The anatomy of a DQG certificate for HMgBH₂ with Mg–B at 3.9 Å, (8e, 11o)

The model geometry is planar C2v, with these bond lengths in Å: Mg–B 2.29; B–H1, B–H2 1.21; Mg–H3 1.73. Angles: B–Mg–H3 180°, H1–B–Mg 124°. From there Mg–B is set to 3.9 Å, the pieces moving rigidly. H is the Coulomb Hamiltonian of 8 electrons in the 11 natural orbitals of a ¹A₁ CASSCF/cc-pVDZ solution, with 6 inner orbitals (4 a₁, 1 b₁, 1 b₂) kept full. This finite model is defined by its integrals in double precision, and its lower bounds say nothing about the continuum.

Orbitals (C2v labels; main atomic weights; outer means beyond the valence shells):
1 (b₂): σ(B–H); H1/H2 1s 50%, B 2p 49%
2 (a₁): σ(B–H); H1/H2 1s 48%, B 2s 42%
3 (a₁): σ(Mg–H3); H3 1s 65%, Mg 3s 30%
4 (a₁): σ(Mg–B); B 2p 43%, Mg 3s 22%, B 2s 15%
5 (a₁): σ*(Mg–B); Mg 3s 35%, B 2p 28%, Mg 3p 14%
6 (a₁): σ*(Mg–H3); Mg 3p 66%, H3 1s 19%
7 (b₂): σ*(B–H); H1/H2 1s 49%, B 2p 48%
8 (a₁): σ*(B–H); H1/H2 1s 49%, B 2s 29%
9 (b₁): B 2pπ
10 (b₂): outer
11 (b₁): outer B d

The determinant Φ with occupations |22220000000⟩ lies at −225.8618 hartree. E is H's lowest singlet eigenvalue, in millihartree (mEh) from there, and −E will be called the correlation energy. Which spin and symmetry blocks of the D, Q and G conditions carry the lower bound, and which squares hold its slack?

Energy bounds are rounded outwards (lower ones down, upper ones up). The gaps and percentages that follow come from the printed numbers, except the channels' shares in Φ and Ψ, which are rounded to add up to 100%.

⟨H⟩ is linear in the one- and two-electron density matrices (the moments), so its minimum under conditions that every state obeys is a lower bound, here certified in interval arithmetic. The minimizing moments are called the optimum. With annihilators a, occupations n = a†a and their total N, ⟨B†B⟩ ≥ 0 for any linear combination B of monomials aa (D), a†a† (Q) or a†a (G). The moments are spin-invariant, and obey the sum rules ⟨X(N − 8)⟩ = ⟨XS_z⟩ = 0 for X = 1 or a†a. So the 8 electrons form 10 singlet and 18 triplet pairs, and the 14 holes 28 and 63. The singlet operators are P(p,q) = (a_p↑a_q↓ + a_q↑a_p↓)/√2, P(p,p) = a_p↑a_p↓ and C(p,q) = (a†_p↑a_q↑ + a†_p↓a_q↓)/√2, and the triplets are represented by R(p,q) = a_p↑a_q↑ and M(p,q) = a†_p↑a_q↓. Each condition thus splits into a singlet and a triplet channel, which are matrices with a row for each operator.

Full CI (8,538 ¹A₁ functions) gives a state Ψ with the leading weights |22220000000⟩ 0.813, |22202000000⟩ 0.137, |22020200000⟩ 0.0077, |11220011000⟩ 0.0049, |22021100000⟩ 0.0039, |02220020000⟩ 0.0032 and occupations 1.973, 1.972, 1.968, 1.700, 0.299, 0.029, 0.019, 0.019, 0.015, 0.005, 0.003. Ψ proves E ≤ −112.84 and is numerically exact, so a lower bound's gap to that is its own slack. DQG gives E ≥ −129.08 in 1 s, a gap of 16.24 mEh, or 14% of the correlation energy.

The multipliers found write H − L = Σ w B†B, with L the bound and w ≥ 0 in mEh, up to the sum rules and the spin average. So in Φ the squares add up to −L = 129.08 mEh. These are the largest, with the leading terms of each normalized B (all such details are uncertified).
block | terms of B that annihilate Φ | its other terms | w | ⟨B†B⟩ in Φ | product
G singlet A₁ | 0.41 C(6,6) + 0.31 C(1,10) − 0.29 C(2,8) + … | 0.41 C(3,3) − 0.27 C(2,2) − 0.19 C(1,1) − 0.13 C(5,4) + … | 1194 | 0.021 | 25.1
G singlet A₁ | 0.64 C(1,7) + 0.49 C(2,8) − 0.28 C(1,10) + … | 0.18 C(3,3) − 0.14 C(1,1) − 0.13 C(2,2) + 0.08 C(4,4) + 0.07 C(7,1) + … | 661 | 0.013 | 8.59
D singlet A₁ | 0.68 P(9,11) + 0.36 P(9,9) + 0.33 P(7,7) + … | 0.14 P(4,4) − 0.05 P(2,4) + 0.05 P(1,1) + 0.05 P(2,2) + … | 303 | 0.025 | 7.58
Q singlet A₁ | 0.77 P†(2,2) + 0.61 P†(1,1) + … | 0.08 P†(8,8) + 0.07 P†(9,9) + 0.07 P†(7,7) + 0.05 P†(10,10) + 0.04 P†(5,5) + … | 309 | 0.021 | 6.49
That is 37% of the sum.

In Ψ they add up to the gap, and the bound would be exact if every B annihilated Ψ. These are the largest there.
block | terms of B that annihilate Φ | its other terms | w | ⟨B†B⟩ in Ψ | product
G singlet B₂ | 0.53 C(1,8) − 0.36 C(2,1) − 0.32 C(7,8) + … | 0.05 C(8,1) + 0.03 C(7,4) + 0.02 C(10,2) + 0.02 C(7,2) + 0.02 C(10,4) + … | 664 | 0.0018 | 1.20
G singlet A₁ | 0.56 C(1,10) + 0.33 C(9,11) + 0.31 C(1,7) + … | 0.22 C(4,4) − 0.18 C(3,3) + 0.08 C(5,4) − 0.07 C(2,2) − 0.04 C(5,2) + … | 517 | 0.0016 | 0.827
G singlet B₂ | 0.68 C(2,10) + 0.47 C(1,8) − 0.30 C(5,7) + … | 0.03 C(10,2) + 0.03 C(8,1) − 0.03 C(5,1) + 0.02 C(7,4) + 0.02 C(7,2) + … | 253 | 0.0028 | 0.708
G triplet B₂ | 0.62 M(2,1) + 0.56 M(1,2) − 0.34 M(1,8) + … | 0.03 M(8,1) − 0.03 M(5,1) + 0.02 M(7,2) + … | 159 | 0.0041 | 0.652
That is 21% of the sum.

Each channel's share of those two sums, over all its squares before rounding, and the bound without it:
channel | rows | in Φ | in Ψ | E ≥ without it | factor on the gap
D singlet | 66 | 24% | 17% | −146.5 | ×2.07
D triplet | 55 | < 1% | 9% | −133.7 | ×1.28
Q singlet | 66 | 12% | 7% | −133.2 | ×1.25
Q triplet | 55 | < 1% | < 1% | −129.09 | ×1.00
G singlet | 121 | 47% | 44% | −851 | ×45.5
G triplet | 121 | 17% | 23% | −141.8 | ×1.78

Without the G singlet, the optimum violates G, for example on orbitals 4 [σ(Mg–B)], 5 [σ*(Mg–B)], 6 [σ*(Mg–H3)] and 9 [B 2pπ]. Take B₁ = n₆↓, B₂ = n₉↓ and B₃ = a†₄↑a₅↑.
rounded mean of | Ψ | optimum
B₁†B₁ = n₆↓ | 0.014 | 0.486
B₂†B₂ = n₉↓ | 0.007 | 0.401
B₃†B₃ = (1−n₄↑)n₅↑ = n₅↑ − n₄↑n₅↑ | 0.144 | 0.274
B₁†B₂ = n₆↓n₉↓ | 0.000 | 0.380
B₁†B₃ = n₆↓a†₄↑a₅↑ | 0.000 | 0.223
B₂†B₃ = n₉↓a†₄↑a₅↑ | −0.001 | −0.193
For B = B₁ − B₂ − B₃, the last column gives ⟨B†B⟩ = 0.486 + 0.401 + 0.274 − 2×0.380 − 2×0.223 − 2×0.193 = −0.431, against 0.163 in Ψ.

Without the D singlet, the optimum violates D, for example on orbitals 4 [σ(Mg–B)], 5 [σ*(Mg–B)] and 9 [B 2pπ]. Take B₁ = a₄↓a₄↑, B₂ = a₅↓a₅↑ and B₃ = a₉↓a₉↑.
rounded mean of | Ψ | optimum
B₁†B₁ = n₄↑n₄↓ | 0.845 | 0.795
B₂†B₂ = n₅↑n₅↓ | 0.143 | 0.146
B₃†B₃ = n₉↑n₉↓ | 0.006 | −0.004
B₁†B₂ = a†₄↑a†₄↓a₅↓a₅↑ | −0.345 | −0.355
B₁†B₃ = a†₄↑a†₄↓a₉↓a₉↑ | −0.026 | −0.090
B₂†B₃ = a†₅↑a†₅↓a₉↓a₉↑ | 0.011 | −0.044
The last column's −0.004 for B₃ is already impossible, and the cross terms make it worse. For B = B₁ + 2B₂ + 2B₃, ⟨B†B⟩ = 0.795 + 4×0.146 − 4×0.004 − 4×0.355 − 4×0.090 − 8×0.044 = −0.769, against 0.045 in Ψ.

Without the G triplet, the optimum violates G, for example on orbitals 1, 2 [σ(B–H)]. Take B₁ = a†₂↑a₁↓ and B₂ = a†₁↑a₂↓.
rounded mean of | Ψ | optimum
B₁†B₁ = n₁↓(1−n₂↑) = n₁↓ − n₁↓n₂↑ | 0.010 | −0.001
B₂†B₂ = (1−n₁↑)n₂↓ = n₂↓ − n₁↑n₂↓ | 0.009 | −0.001
B₁†B₂ = a†₁↓a₂↑a†₁↑a₂↓ = −a†₁↑a†₁↓a₂↓a₂↑ | −0.006 | −0.008
The last column's −0.001 for B₁ is already impossible, and the cross term makes it worse. For B = B₁ + B₂, ⟨B†B⟩ = −0.001 − 0.001 − 2×0.008 = −0.018, against 0.007 in Ψ.

Without the D triplet, the optimum violates D, for example on orbitals 4 [σ(Mg–B)], 5 [σ*(Mg–B)], 9 [B 2pπ] and 11 [outer B d]. Take B₁ = a₅↑a₄↑ and B₂ = a₁₁↑a₉↑.
rounded mean of | Ψ | optimum
B₁†B₁ = n₄↑n₅↑ | 0.0051 | 0.0050
B₂†B₂ = n₉↑n₁₁↑ | 0.0002 | −0.0006
B₁†B₂ = a†₄↑a†₅↑a₁₁↑a₉↑ | 0.0000 | 0.0034
The last column's −0.0006 for B₂ is already impossible, and the cross term makes it worse. For B = B₁ − 2B₂, ⟨B†B⟩ = 0.0050 − 4×0.0006 − 4×0.0034 = −0.0110, against 0.0059 in Ψ.

Without the Q singlet, the optimum violates Q, for example on orbitals 3 [σ(Mg–H3)], 4 [σ(Mg–B)] and 5 [σ*(Mg–B)]. Take B₁ = a†₄↑a†₅↓ and B₂ = a†₃↑a†₃↓.
rounded mean of | Ψ | optimum
B₁†B₁ = (1−n₄↑)(1−n₅↓) = 1 − n₄↑ − n₅↓ + n₄↑n₅↓ | 0.006 | 0.014
B₂†B₂ = (1−n₃↑)(1−n₃↓) = 1 − n₃↑ − n₃↓ + n₃↑n₃↓ | 0.014 | 0.013
B₁†B₂ = a₅↓a₄↑a†₃↑a†₃↓ = a†₃↑a†₃↓a₅↓a₄↑ | 0.000 | 0.025
In the last column the cross term's size exceeds the Cauchy–Schwarz limit √(0.014×0.013) = 0.013. For B = B₁ − B₂, ⟨B†B⟩ = 0.014 + 0.013 − 2×0.025 = −0.023, against 0.020 in Ψ.

Dropping a single symmetry block of G gives these lower bounds, and factors on the gap.
symmetry | rows | singlet | triplet
A₁ | 49 | −794 (×41.9) | −138.6 (×1.59)
A₂ | 12 | −129.10 (×1.00) | −129.08 (×1.00)
B₁ | 24 | −137.1 (×1.49) | −129.33 (×1.02)
B₂ | 36 | −140.8 (×1.72) | −130.55 (×1.09)